Five strictly correlated electrons in an exponential dot with a super-Gaussian core

In the continuous plane, five electrons have a density ρ that is the sum of a part ∝ exp(−r³), holding 2, and a part ∝ exp(−0.4r), holding 3. Pairs at distance d repel with w = 1/d. V is the least mean repulsion of any plan, a joint distribution of the 5 positions with density ρ.

Bounds on V are rounded outwards (lower ones down, upper ones up), and percentages come from the printed numbers unless stated otherwise.

A first bound uses only ∫r²ρ ≈ 2·0.659 + 3·37.5 ≈ 114. As Σ_{i<j} d² = 5Σ|r_i|² − |Σr_i|², the mean d² of the 10 pairs is at most (1/2)·114 = 57.0, and since w is falling and convex in d², V is at least 10 times w at that d²: V ≥ 1.32.

Upper bounds. The mean number N(r) within r is 1, 2, … at r = 0.680, 1.16, 2.97, 5.72. Cut ρ into 2000 thin annuli of equal weight, deal them into 400 equally likely configurations, optimize each one's angles and rotate it at random. Placing electrons at N(r) = t, 1 + t, 2 + t, … for 0 < t < 1 gives V ≤ 2.9202, the zigzag t, 2 − t, 2 + t, 4 − t, 4 + t gives 2.8425, and annealing the deal gives 2.8272 (3 s).

Lower bounds. Suppose w ≥ g = u(r) + u(r′) + Σ_{l≤L} K_l(r, r′) cos lθ at all radii and mutual angles θ, where each kernel K_l is positive semidefinite. Summed over all pairs and self-pairs, its term is a sum of squared multipole moments, which average at least those of ρ (zero for l > 0). So V ≥ 4∫ρu + ½∬ρρK₀ − ½Σ∫ρK_l(r, r). A semidefinite program finds g in 18 radial splines, and interval arithmetic checks it everywhere, lowering it slightly where needed. Gaps to the best plan are relative to its repulsion:
L | unknowns | V ≥ | gap | time | g at r = r′ = 1.8
0 | 171 | 2.5393 | 10% | 3 s | 0.277
1 | 342 | 2.8154 | 0.42% | 5 s | 0.368 + 0.096 cos θ
2 | 513 | 2.8194 | 0.28% | 8 s | 0.374 + 0.105 cos θ + 0.004 cos 2θ
3 | 684 | 2.8196 | 0.27% | 11 s | 0.372 + 0.103 cos θ + 0.003 cos 2θ
4 | 855 | 2.8200 | 0.25% | 13 s | 0.373 + 0.101 cos θ + 0.003 cos 2θ + 0.001 cos 4θ
Terms of g under 0.0005 in size are left out.

So 2.8200 ≤ V ≤ 2.8272. What follows is uncertified. In the best plan, multipole fluctuations account for 38% of the unrounded gap (l = 0), 5% (l = 1), 8% (l = 2), 6% (l = 3) and 7% (l = 4). The rest is any other l, w − g on the plan's pairs, and discretization.

The bound's derivative approximates the Kantorovich potential v = δV/δρ; a trap −v would balance the repulsion. The last three columns are averages over the best plan, for an electron at r and for the count within r:
r | N(r) | ρ | v − v(11) | r² × outward force | distance to nearest neighbour | count's variance
0.29 | 0.20 | 0.76 | 2.09 | 0.04 | 1.4 | 0.16
0.51 | 0.60 | 0.68 | 1.96 | 0.18 | 1.3 | 0.24
0.71 | 1.07 | 0.55 | 1.81 | 0.38 | 1.3 | 0.24
0.91 | 1.55 | 0.39 | 1.66 | 0.62 | 1.4 | 0.25
1.2 | 2.06 | 0.17 | 1.45 | 0.98 | 1.4 | 0.46
1.8 | 2.49 | 0.039 | 1.11 | 1.54 | 1.8 | 0.25
2.9 | 2.97 | 0.024 | 0.722 | 2.14 | 2.8 | 0.07
4.1 | 3.46 | 0.015 | 0.479 | 2.59 | 3.8 | 0.25
5.5 | 3.94 | 0.0085 | 0.306 | 3.07 | 4.9 | 0.24
7.5 | 4.40 | 0.0038 | 0.152 | 3.43 | 6.9 | 0.24
11 | 4.80 | 0.00094 | 0 | 3.71 | 10 | 0.16

How closely the rounded series for g follow w at r = r′ = 1.8:
θ | w | L = 1 | L = 2 | L = 4
15° | 2.128 | 0.461 | 0.479 | 0.474
30° | 1.073 | 0.451 | 0.467 | 0.461
45° | 0.726 | 0.436 | 0.448 | 0.443
60° | 0.556 | 0.416 | 0.425 | 0.422
75° | 0.456 | 0.393 | 0.398 | 0.397
90° | 0.393 | 0.368 | 0.370 | 0.371
105° | 0.350 | 0.343 | 0.343 | 0.345
120° | 0.321 | 0.320 | 0.320 | 0.321
150° | 0.288 | 0.285 | 0.285 | 0.287
180° | 0.278 | 0.272 | 0.273 | 0.276

Each program's dual is a relaxed pair distribution. In any plan 5 + 2⟨Σ_{i<j} cos lθ⟩ is a mean square, but these distributions need to keep it nonnegative only for l ≤ L:
l | L = 1 | L = 2 | L = 4 | plan
1 | 0.3 | 0.1 | 0.1 | 0.1
2 | −6 | 2.0 | 1.9 | 3
3 | 10 | 7 | 7 | 10
4 | 8 | 1.6 | 2.4 | 5
5 | 5 | 4 | 2.7 | 0.5
6 | 5 | 15 | 9 | 13

Some of the plan's configurations, as radii and angles from the outermost, with their repulsion before rounding:
13 at 0°, 3.5 at 152°, 1.7 at 276°, 1.2 at 38°, 0.20 at 182°: repulsion 2.73
9.5 at 0°, 3.9 at 132°, 2.0 at 264°, 0.93 at 19°, 0.35 at 175°: repulsion 2.78
6.7 at 0°, 3.5 at 114°, 2.9 at 249°, 0.74 at 0°, 0.46 at 175°: repulsion 2.77
5.6 at 0°, 4.6 at 116°, 2.4 at 244°, 0.66 at 347°, 0.55 at 151°: repulsion 2.83
7.7 at 0°, 5.5 at 166°, 1.1 at 290°, 0.92 at 46°, 0.64 at 172°: repulsion 2.96